The least nuclear charge that holds five bosons, one of charge −1, three of charge −4 and one of charge −6

In the continuum, bosons of unit mass, one of charge −1, three of charge −4 and one of charge −6, surround a fixed charge Z: H = Σ (pᵢ²/2 − Zqᵢ/rᵢ) + Σ qᵢqⱼ/rᵢⱼ, with qᵢ their charges' magnitudes. Bound Z*, the infimum of the Z at which the bottom E of its spectrum is an eigenvalue.

Bounds are rounded outwards (lower ones down, upper ones up). Gaps come from the printed bounds.

1. Lieb's argument. Let ψ be a normalizable ground state, and take the inner product of (H − E)ψ = 0 with rᵢψ, the weight being cut off far away if need be. The Hamiltonian without particle i is at least E, and the kinetic term is positive, as rp² + p²r > 0 by Hardy's inequality. So Σⱼ qᵢqⱼ⟨rᵢ/rᵢⱼ⟩ < Zqᵢ. Summed over any group, with rᵢ + rⱼ ≥ rᵢⱼ, this gives (Σq)² − Σq² < 2ZΣq. Taking in more and more of the particles:
Charges −4 and −6: Z > (18² − (3·16 + 36))/36 = 20/3 ≥ 6.66
All particles: Z > (19² − (1 + 3·16 + 36))/38 = 138/19 ≥ 7.26

2. Adding the last particle. Multiply a lowest state of the others by e^(−ζr), whose normalized density has a potential nowhere above ζ. Symmetry needn't be imposed, as the lowest energy is always bosonic. The energy changes by at most ζ²/2 − (Z − 18)ζ for a charge −1, ζ²/2 − 4(Z − 15)ζ for a charge −4 and ζ²/2 − 6(Z − 13)ζ for a charge −6. For Z > 18 each can be negative, so E lies below every threshold, and is an eigenvalue by the HVZ theorem.

Result: 7.26 ≤ Z* ≤ 18. Relative to the charge that makes it neutral, 19, the gaps are 59.7% (charges −4 and −6) and 56.5% (all particles).

At Z = 20, the best ζ in step 2 shows that removal costs I ≥ 2²/2 for a charge −1, 20²/2 for a charge −4 and 42²/2 for a charge −6. The Hamiltonian without particle i is then at least E + Iᵢ, and step 1 sharpens to Σ Iᵢ⟨rᵢ⟩ < ZΣq − Σ qᵢqⱼ, over pairs. That gives 2⟨r⟩₁ + 600⟨r⟩₄ + 882⟨r⟩₆ < 20·19 − 138 = 242, where the subscript is q. So the mean radii are below 121, 0.404 and 0.275.

Second case. Bosons of unit mass, one of charge −1, six of charge −4 and three of charge −6, surround a fixed charge Z: H = Σ (pᵢ²/2 − Zqᵢ/rᵢ) + Σ qᵢqⱼ/rᵢⱼ, with qᵢ their charges' magnitudes.

1. Lieb's argument.
Charge −6: Z > (18² − 3·36)/36 = 6
Charges −4 and −6: Z > (42² − (6·16 + 3·36))/84 = 130/7 ≥ 18.57
All particles: Z > (43² − (1 + 6·16 + 3·36))/86 = 822/43 ≥ 19.11

2. Adding the last particle. The energy changes by at most ζ²/2 − (Z − 42)ζ for a charge −1, ζ²/2 − 4(Z − 39)ζ for a charge −4 and ζ²/2 − 6(Z − 37)ζ for a charge −6. For Z > 42 each can be negative, so E lies below every threshold, and is an eigenvalue by the HVZ theorem.

Result: 19.11 ≤ Z* ≤ 42. Relative to the charge that makes it neutral, 43, the gaps are 83.7% (charge −6), 54.5% (charges −4 and −6) and 53.2% (all particles).

At Z = 44, the best ζ in step 2 shows that removal costs I ≥ 2²/2 for a charge −1, 20²/2 for a charge −4 and 42²/2 for a charge −6. That gives 2⟨r⟩₁ + 1200⟨r⟩₄ + 2646⟨r⟩₆ < 44·43 − 822 = 1070, where the subscript is q. So the mean radii are below 535, 0.892 and 0.405.

Third case. Bosons of unit mass, two of charge −1, four of charge −4 and two of charge −6, surround a fixed charge Z: H = Σ (pᵢ²/2 − Zqᵢ/rᵢ) + Σ qᵢqⱼ/rᵢⱼ, with qᵢ their charges' magnitudes.

1. Lieb's argument.
Charge −6: Z > (12² − 2·36)/24 = 3
Charges −4 and −6: Z > (28² − (4·16 + 2·36))/56 = 81/7 ≥ 11.57
All particles: Z > (30² − (2 + 4·16 + 2·36))/60 = 12.7

2. Adding the last particle. The energy changes by at most ζ²/2 − (Z − 29)ζ for a charge −1, ζ²/2 − 4(Z − 26)ζ for a charge −4 and ζ²/2 − 6(Z − 24)ζ for a charge −6. For Z > 29 each can be negative, so E lies below every threshold, and is an eigenvalue by the HVZ theorem.

Result: 12.7 ≤ Z* ≤ 29. Relative to the charge that makes it neutral, 30, the gaps are 86.7% (charge −6), 58.1% (charges −4 and −6) and 54.3% (all particles).

At Z = 31, the best ζ in step 2 shows that removal costs I ≥ 2²/2 for a charge −1, 20²/2 for a charge −4 and 42²/2 for a charge −6. That gives 4⟨r⟩₁ + 800⟨r⟩₄ + 1764⟨r⟩₆ < 31·30 − 381 = 549, where the subscript is q. So the mean radii are below 138, 0.687 and 0.312.